Building a superpotential for a sum of two powers in two dimensions, one function at a time

In the continuum in two dimensions, H = −∇² + V(r) (ħ = 1, mass ½), with V(r) = r^(5/2) + 0.2r. Bound the lowest level E with m = 0 and with |m| = 1 by factorizing H. Errors are relative to the kinetic energy.

Bounds are rounded outwards (lower ones down, upper ones up). Errors come from the printed numbers, unless stated otherwise.

For m = 0 and any φ(r), let A = d/dr − 1/(2r) + φ. On reduced radial functions H = A†A + L, where L = V + φ′ + φ/r − φ², so E ≥ inf L (Barta), as A†A ≥ 0. If the solution of Au = 0 has a finite norm and energy, it gives the upper bound ⟨L⟩. Maximizing inf L is a convex problem. Of 34 candidate terms, each step adds the one that does best and can be rounded and proved in interval arithmetic, with near ties going to the shorter formula. A few of the others, picked by rank, are compared with it, using unrounded and uncertified optima. The tables give each step's bounds, L at a few radii, and the time to round and prove the lower bound. Errors are measured from the middle of the node count's interval.

1. Alone, r leaves an error of 7.2%. Using r/√(4 + r²) instead would make it 3.3 times as large, and using r/(4 + r²) instead would make it 5.4 times as large. With φ = 1.15r, L = 2.3 + 0.2r − 1.3225r² + r^(5/2) ≥ 2.176, tightest at r ≈ 0.95. Here u = √r exp(−0.575r²).
2. Adding r/√(4 + r²) removes 94% of the error. That gain would be 99.6% as large with r e^(−0.25r²), under 1% with √(1 + r) and under 1% with a constant. With φ = 1.635r − 1.0126r/√(4 + r²), L = 3.27 + 0.2r − 2.673225r² + r^(5/2) − 2.0252/√(4 + r²) + 3.311202r²/√(4 + r²) − 1.02535876r²/(4 + r²) + 1.0126r²/(4 + r²)^(3/2) ≥ 2.2573, tightest at r ≈ 0 and 1.0. Here u = √r exp(1.0126√(4 + r²) − 0.8175r²).
3. Adding r e^(−25r²) removes 45% of the error. That gain would be 99% as large with e^(−5r), 91% with √r and under 1% with 1/r. With φ = 1.65r − 1.0505r/√(4 + r²) + 0.006r e^(−25r²), L = 3.3 + 0.2r − 2.7225r² + r^(5/2) − 2.101/√(4 + r²) + 3.46665r²/√(4 + r²) − 1.10355025r²/(4 + r²) + 1.0505r²/(4 + r²)^(3/2) + 0.012e^(−25r²) − 0.3198r²e^(−25r²) − 0.000036r²e^(−50r²) + 0.012606r²e^(−25r²)/√(4 + r²) ≥ 2.2596, tightest at r ≈ 0.75 and 1.9.
4. Adding r/(1 + r²) removes 65% of the error. That gain would be 99% as large with r/√(1 + r²). With φ = 1.626r − 0.982r/√(4 + r²) + 0.009r e^(−25r²) − 0.01306r/(1 + r²), φ′ = 1.626 − 3.928/(4 + r²)^(3/2) + 0.009(1 − 50r²)e^(−25r²) + 0.01306(1 + r)(r − 1)/(1 + r²)² and L ≥ 2.26144, tightest at r ≈ 0.26, 0.79 and 1.6.

A validated node count gives 2.26243488 < E < 2.26243489, with a kinetic energy near 1.20.
step | lower | error | upper | error | L(0.07) | L(0.37) | L(0.77) | L(1.3) | L(2) | time
1 | 2.176 | 7.2% | 2.2667 | 0.36% | 2.309 | 2.276 | 2.190 | 2.252 | 3.067 | 8 ms
2 | 2.2573 | 0.43% | 2.2624394 | 0.00038% | 2.2677 | 2.2710 | 2.2590 | 2.2576 | 2.2670 | 60 ms
3 | 2.2596 | 0.24% | 2.26243542 | 0.000045% | 2.2691 | 2.2645 | 2.2596 | 2.2642 | 2.2606 | 90 ms
4 | 2.26144 | 0.083% | 2.2624367 | 0.00015% | 2.26835 | 2.26258 | 2.26146 | 2.26205 | 2.27229 | 0.2 s

Refitting without one term multiplies the final unrounded error by 130 (r), 30 (r/√(4 + r²)), 4.7 (r e^(−25r²)) and 2.9 (r/(1 + r²)).

For |m| = 1, L = V + φ′ + 3φ/r − φ².

1. Alone, r leaves an error of 4.5%. Using r/√(25 + r²) instead would make it 1.7 times as large, and using r/(25 + r²) instead would make it 2.3 times as large. With φ = 1.22r, L = 4.88 + 0.2r − 1.4884r² + r^(5/2) ≥ 4.55, tightest at r ≈ 1.3. Here u = r^(3/2) exp(−0.61r²).
2. Adding r/√(4 + r²) removes 97% of the error. That gain would be 99% as large with r e^(−0.25r²). With φ = 1.617r − 0.9035r/√(4 + r²), L = 6.468 + 0.2r − 2.614689r² + r^(5/2) − 3.614/√(4 + r²) + 2.921919r²/√(4 + r²) − 0.81631225r²/(4 + r²) + 0.9035r²/(4 + r²)^(3/2) ≥ 4.6609, tightest at r ≈ 0 and 1.5. Here u = r^(3/2) exp(0.9035√(4 + r²) − 0.8085r²).
3. Adding r e^(−0.04r²) removes 37% of the error. That gain would be 99% as large with r/√(25 + r²). With φ = 1.66r − 0.85r/√(4 + r²) − 0.0694r e^(−0.04r²), L = 6.64 + 0.2r − 2.7556r² + r^(5/2) − 3.4/√(4 + r²) + 2.822r²/√(4 + r²) − 0.2776e^(−0.04r²) + 0.23596r²e^(−0.04r²) − 0.7225r²/(4 + r²) − 0.11798r²e^(−0.04r²)/√(4 + r²) − 0.00481636r²e^(−0.08r²) + 0.85r²/(4 + r²)^(3/2) ≥ 4.6621, tightest at r ≈ 0.97 and 1.8.

A validated node count gives 4.66413709 < E < 4.66413710, with a kinetic energy near 2.51.
step | lower | error | upper | error | L(0.3) | L(0.75) | L(1.2) | L(1.6) | L(2) | time
1 | 4.55 | 4.5% | 4.6690 | 0.19% | 4.86 | 4.68 | 4.55 | 4.63 | 4.98 | 9 ms
2 | 4.6609 | 0.13% | 4.664152 | 0.00059% | 4.6769 | 4.6634 | 4.6612 | 4.6611 | 4.6721 | 60 ms
3 | 4.6621 | 0.081% | 4.6641398 | 0.00011% | 4.6779 | 4.6639 | 4.6629 | 4.6627 | 4.6639 | 90 ms

These factorizations alone put the excitation energy between 2.3996 and 2.4027.